Proving the ground-state spin of an eight-site piece of the triangular lattice as a hopping varies

The sites, with one orbital each, lie on a triangular grid:

 1   2   3       4
       5   6   7
         8

The 10 nearest-neighbour bonds are 1–2–3, 5–6–7, 2–5, 3–5, 3–6, 4–7, 5–8 and 6–8. The Hamiltonian is H = −t Σ hᵢⱼ + U Σ nᵢ↑nᵢ↓, where hᵢⱼ = Σσ (c†ᵢσ cⱼσ + h.c.) hops along a bond. Here t = −1 and U = 12, so energies are in units of |t|.

Let H(λ) be this Hamiltonian with the hopping on 2–3 multiplied by λ. E(S) is the finite model's lowest energy with six electrons and total spin S. Which spin is lowest at each point of 1.2 ≤ λ ≤ 2.4?

Lower bounds are rounded down, intervals where the spin is proved are rounded inwards, and those that contain a crossing outwards. Percentages come from the printed intervals.

Values on a grid prove nothing in between, but each E is a minimum of functions linear in λ, and so is concave. It therefore lies above the chord through any two lower bounds, between their points, and below the straight line ⟨H(λ)⟩ of any one trial state, whose slope is that state's hopping energy on the scaled bonds per unit λ. The lower bounds below come from verified Cholesky factorizations (the numbers of multiplets are 1176 for S = 0 and 1512 for S = 1; 3.7 s in all), and the lines from the lowest state at each point, rounded upwards.

λ | E(0) ≥ | line above E(0) | E(1) ≥ | line above E(1) | other spins ≥
1.2 | −5.2375 | −4.5276 − 0.5915λ | −5.1428 | −4.2821 − 0.7171λ | −4.9227
1.8 | −5.6477 | −4.2633 − 0.769λ | −5.6286 | −4.0281 − 0.889λ | −5.3452
2 | −5.8067 | −4.1651 − 0.8207λ | −5.8108 | −3.9466 − 0.932λ | −5.5050
2.4 | −6.1549 | −3.9488 − 0.9191λ | −6.1988 | −3.7838 − 1.0061λ | −5.8516

The lines above E(0) from λ = 1.2 and 1.8 meet at λ ≈ 1.489014, at a height of −5.4084. The nearest rival chord, under E(1), is at −5.3768 there and clears both ends too, so S = 0 on that whole interval. Between λ = 1.8 and 2, the chord under E(1) minus the line −4.2633 − 0.769λ above E(0) goes from 0.0189 to −0.0095, which gives S = 0 from 1.8 up to 1.933. Between λ = 2 and 1.8, the chord under E(0) minus the line −3.9466 − 0.932λ above E(1) goes from 0.0039 to −0.0235, which gives S = 1 from 2 down to 1.972. The points were chosen one at a time, each near the middle of a long stretch that was still open. Using every interval's chords and the lines from its two ends, they decide this much:

point added | proved | share of the range left open
1.2 and 2.4 | S = 0 on (1.2, 1.52); S = 1 on (2.22, 2.4) | 58%
2 | S = 0 on (1.2, 1.69); S = 1 on (1.99, 2.4) | 25%
1.8 | S = 0 on (1.2, 1.952); S = 1 on (1.972, 2.4) | 1.7%

The singlet and the triplet cross somewhere in 1.952 ≤ λ ≤ 1.972. At λ = 2 their lines' slopes are −0.8207 and −0.932, so raising λ favours the triplet.